Bosons at fillings 2/3, 3/2 and 20 of the lowest Landau level, above a metal gate

Spinless bosons on the infinite plane are confined to the lowest Landau level, with ν particles per flux quantum. Lengths are in magnetic lengths. A metal plane at distance 1 gives each charge an opposite image. The pair potential is v(r) = 1/r − 1/√(r² + 4), with transform v̂(k) = 2π(1 − exp(−2k))/k. We bound ε, the least interaction energy per particle less the uniform mean field, in this projected model.

Bounds are rounded outwards: lower ones and their terms down, and upper ones (the trial states' energies) up. Gaps and percentages come from the printed numbers.

The guiding centres Rⱼ have a structure factor s = ⟨|Σⱼ exp(ik·Rⱼ)|²⟩/N ≥ 0, averaged over angles and without the mean density's peak. Write x = k² and [f] = ∫s f exp(−x/2) dx. A particle has on average aₘ = 2ν − 2(−1)ᵐ + [Lₘ] ≥ 0 partners of relative angular momentum m, with Laguerre's Lₘ(x). The statistics make aₘ = 0 for odd m. With U = v̂/(4π), ε = ε₀ + [U]/2, where ε₀ = −½∫U exp(−x/2) dx = −0.4160, rounded down. Since s ≥ 0, any W ≤ U has [W] ≤ [U]. A certificate is a W whose moment the constraints bound from below. Interval arithmetic proves each inequality for all x > 0.

ν = 2/3.
W = 0.284L₀ + 0.017L₁ = 0.301 − 0.017x ≤ U

x | 0.5 | 1 | 2 | 4 | 6 | 10 | 15
U | 0.5352 | 0.4323 | 0.3327 | 0.2454 | 0.2026 | 0.1578 | 0.1290
W | 0.2925 | 0.2840 | 0.2670 | 0.2330 | 0.1990 | 0.1310 | 0.0460

So [W] = 0.534 − 0.602ν + 0.284a₀, and ε ≥ −0.4160 + 0.0663 = −0.3497.

ν = 3/2.
W = −0.034L₁ + 0.006L₃ = −0.028 + 0.016x + 0.018x²/2 − 0.006x³/6 ≤ U

x | 0.5 | 1 | 2 | 4 | 7.4 | 10 | 15
U | 0.5352 | 0.4323 | 0.3327 | 0.2454 | 0.1830 | 0.1578 | 0.1290
W | −0.0179 | −0.0040 | 0.0320 | 0.1160 | 0.1780 | 0.0320 | −1.138

So [W] = 0.056 + 0.056ν, and ε ≥ −0.4160 + 0.0700 = −0.3460.

ν = 20. Use the same certificate.

So [W] = 0.056 + 0.056ν, and ε ≥ −0.4160 + 0.5880 = 0.1720.

From above, a condensate with one vortex in each cell of area 2π has ε = νΣU(G²) exp(−G²/2), over nonzero reciprocal vectors. The triangular lattice's first shells, of six each, have G² = 4π/√3 times 1, 3 and 4, where U = 0.1848, 0.1072 and 0.09281. The table sums all shells, unrounded.

State | ν = 2/3 | ν = 3/2 | ν = 20
triangular vortex lattice | 0.020 | 0.045 | 0.590
square vortex lattice | 0.024 | 0.053 | 0.707

Optimized lower bounds follow, first from the pair constraints up to a given m, and last with one group of them left out.

Constraints | ν = 2/3 | ν = 3/2 | ν = 20 | Time
s ≥ 0 alone | −0.416 | −0.416 | −0.416 | –
m ≤ 1 | −0.349 | −0.416 | −0.416 | 0.02 s
m ≤ 3 | −0.349 | −0.345 | 0.188 | 0.03 s
m ≤ 5 | −0.348 | −0.335 | 0.208 | 0.03 s
m ≤ 7 | −0.348 | −0.335 | 0.208 | 0.03 s
m ≤ 11 | −0.348 | −0.333 | 0.211 | 0.04 s
m ≤ 15 | −0.348 | −0.332 | 0.211 | 0.06 s
m ≤ 19 | −0.348 | −0.332 | 0.211 | 0.07 s
m ≤ 19 without the statistics' zeros | −0.348 | −0.416 | −0.416 | –
m ≤ 19 without aₘ ≥ 0 | −0.367 | −0.343 | 0.203 | –

With gaps relative to |ε₀|:
At ν = 2/3, −0.348 ≤ ε ≤ 0.020 (88%).
At ν = 3/2, −0.332 ≤ ε ≤ 0.045 (91%).
At ν = 20, 0.211 ≤ ε ≤ 0.590 (91%).

The first amplitudes at the relaxations' optima are uncertified, and 0 means under 0.0005.

m | 0 | 2 | 4 | 6
pseudopotential Vₘ | 0.507 | 0.0652 | 0.0274 | 0.0157
ν = 2/3: aₘ with pair constraints | 0 | 4.84 | 1.55 | 0
in the best trial state | 1.55 | 4.09 | 0 | 5.71
ν = 3/2: aₘ with pair constraints | 1.87 | 10.47 | 0 | 8.32
in the best trial state | 3.48 | 9.20 | 0 | 12.86
ν = 20: aₘ with pair constraints | 44.77 | 123.97 | 0 | 165.88
in the best trial state | 46.38 | 122.63 | 0 | 171.42